The best order of 8 unequal ions in a linear harmonic trap

8 classical particles move on the x axis: 5 of kind A (charge q = 2, trap energy x²), 1 of kind B (charge q = 3, trap energy 1.5x²) and 2 of kind C (charge q = 9, trap energy 4.5x²). A pair at distance r adds qq′/r. Find the order in the ground state, and enclose its energy E₀.

Bounds, including the cost of other orders, are rounded outwards (lower ones down, upper ones up), and the closest rival's energy down and its slack up. Percentages come from the printed bounds.

Clusters first. Write each trap energy as kx²/2. The k total 31, so Lagrange's identity bounds the trap energy below by Σ_pairs kk′r²/62, and each pair can be minimized alone.
pair | number | energy | best r | minimum
AA | 10 | (2/31)r² + 4/r | 3.141 | 1.9100
AB | 5 | (3/31)r² + 6/r | 3.141 | 2.8650
AC | 10 | (9/31)r² + 18/r | 3.141 | 8.5949
BC | 2 | (27/62)r² + 27/r | 3.141 | 12.8924
CC | 1 | (81/62)r² + 81/r | 3.141 | 38.6773
So E₀ ≥ 183.83. The sum of a triple's three such pair energies has the minimum (certified as below) AAA 6.393 (×10), ABA 8.423 (×10), ACA 20.145 (×20), ACB 25.856 (×10), ACC 59.580 (×5), BCC 69.823 (×1). Each pair lies in 6 triples, and dividing the total by 6 gives E₀ ≥ 196.22. The 70 clusters of 4, divided by 15, give 208.19. The 56 clusters of 5, divided by 20, give 217.88.

In a fixed order each pair energy is convex in x′ − x, so it lies above its tangent at trial positions, a constant force qq′/r². The particles then decouple. With G the net force on one from the others, minimizing kx²/2 − Gx gives E ≥ E_trial − Σ (kx − G)²/(2k) for that whole order. Take AAACCBAA at −4.23, −3.28, −2.45, −1.09, 0.86, 2.33, 3.28, 4.24. For each later particle, a row gives the distance, the pair energy and the force on that particle.
A₁ | 0.95, 4.2105, 4.432 | 1.78, 2.2472, 1.262 | 3.14, 5.7325, 1.826 | 5.09, 3.5363, 0.695 | 6.56, 0.9146, 0.139 | 7.51, 0.5326, 0.071 | 8.47, 0.4723, 0.056
A₂ | 0.83, 4.8193, 5.806 | 2.19, 8.2192, 3.753 | 4.14, 4.3478, 1.05 | 5.61, 1.0695, 0.191 | 6.56, 0.6098, 0.093 | 7.52, 0.5319, 0.071
A₃ | 1.36, 13.2353, 9.732 | 3.31, 5.4381, 1.643 | 4.78, 1.2552, 0.263 | 5.73, 0.6981, 0.122 | 6.69, 0.5979, 0.089
C₄ | 1.95, 41.5385, 21.302 | 3.42, 7.8947, 2.308 | 4.37, 4.119, 0.943 | 5.33, 3.3771, 0.634
C₅ | 1.47, 18.3673, 12.495 | 2.42, 7.438, 3.074 | 3.38, 5.3254, 1.576
B₆ | 0.95, 6.3158, 6.648 | 1.91, 3.1414, 1.645
A₇ | 0.96, 4.1667, 4.34
particle | G | kx | slack
A₁ | −8.481 | −8.46 | 0.00011
A₂ | −6.532 | −6.56 | 0.00020
A₃ | −4.781 | −4.9 | 0.0035
C₄ | −9.876 | −9.81 | 0.00024
C₅ | 7.545 | 7.74 | 0.0021
B₆ | 7.103 | 6.99 | 0.0021
A₇ | 6.611 | 6.56 | 0.00065
A₈ | 8.411 | 8.48 | 0.0012
The rows' pair energies sum to 17.646 + 19.5975 + 21.2246 + 56.9293 + 31.1307 + 9.4572 + 4.1667, and the trap adds 80.2078. The minimum for AAACCBAA is therefore in [240.349, 240.360].

trial for AAACCBAA | lower | upper | gap/E₀
equal spacing 1.2 from −4.2, matched to the equilibrium | 49 | 258 | 87%
equilibrium rounded to 0.1 | 237.0 | 240.6 | 1.5%
equilibrium rounded to 0.01 | 240.349 | 240.360 | 0.0046%
equilibrium rounded to 0.001 | 240.358836 | 240.358888 | 2.2×10⁻⁵%
Measured from the final upper bound, the cluster bounds leave 24%, 18%, 13% and 9.4%.

The closest rival, AAACCABA, taken at −4.23, −3.28, −2.45, −1.09, 0.85, 2.18, 3.11, 4.2, has the unbalanced forces −0.0227, 0.0248, 0.113, −0.2586, 0.2117, −0.0002, −0.1736, 0.0957, so it can't go below its energy less its slack, 240.517 − 0.017 = 240.5. Certifying all 84 orders (up to reflection) at their equilibria, in interval arithmetic, took 0.1 s. The table has the lowest 14 and the highest two.
rank | order | spacings | E, at least
1 | AAACCBAA | 0.95, 0.83, 1.35, 1.95, 1.48, 0.95, 0.95 | 240.358881
2 | AAACCABA | 0.95, 0.83, 1.35, 1.95, 1.33, 0.93, 1.10 | 240.516
3 | AAACACBA | 0.95, 0.83, 1.34, 1.27, 1.28, 1.58, 1.13 | 241.044
4 | AAACCAAB | 0.95, 0.83, 1.35, 1.94, 1.32, 0.79, 1.01 | 241.050
5 | AABCACAA | 0.95, 0.95, 1.46, 1.27, 1.29, 1.47, 1.00 | 241.075
6 | AAAACCBA | 0.93, 0.79, 0.75, 1.27, 1.95, 1.59, 1.14 | 241.083
7 | AAABCCAA | 0.93, 0.79, 0.86, 1.40, 1.96, 1.49, 1.00 | 241.196
8 | AABACCAA | 0.94, 0.92, 0.85, 1.26, 1.96, 1.49, 1.00 | 241.219
9 | AAACBCAA | 0.95, 0.83, 1.34, 1.39, 1.41, 1.47, 1.00 | 241.236
10 | AACACABA | 1.00, 1.47, 1.29, 1.27, 1.32, 0.92, 1.10 | 241.239
11 | AAACACAB | 0.95, 0.83, 1.34, 1.27, 1.28, 1.41, 1.06 | 241.45
12 | AAAACCAB | 0.93, 0.79, 0.75, 1.27, 1.95, 1.43, 1.06 | 241.48
13 | AACCAABA | 1.00, 1.49, 1.96, 1.25, 0.73, 0.88, 1.08 | 241.51
14 | AACACAAB | 1.00, 1.47, 1.28, 1.27, 1.30, 0.79, 1.01 | 241.77
83 | CAAAABAC | 1.24, 0.65, 0.62, 0.61, 0.71, 0.77, 1.26 | 256.31
84 | CAAAAABC | 1.24, 0.65, 0.61, 0.60, 0.61, 0.74, 1.39 | 256.63
The first equilibrium's energy is at most 240.358882. So 240.358881 ≤ E₀ ≤ 240.358882, and the ground state is AAACCBAA. Any inequivalent order costs at least 0.15 more, about 0.062% of E₀.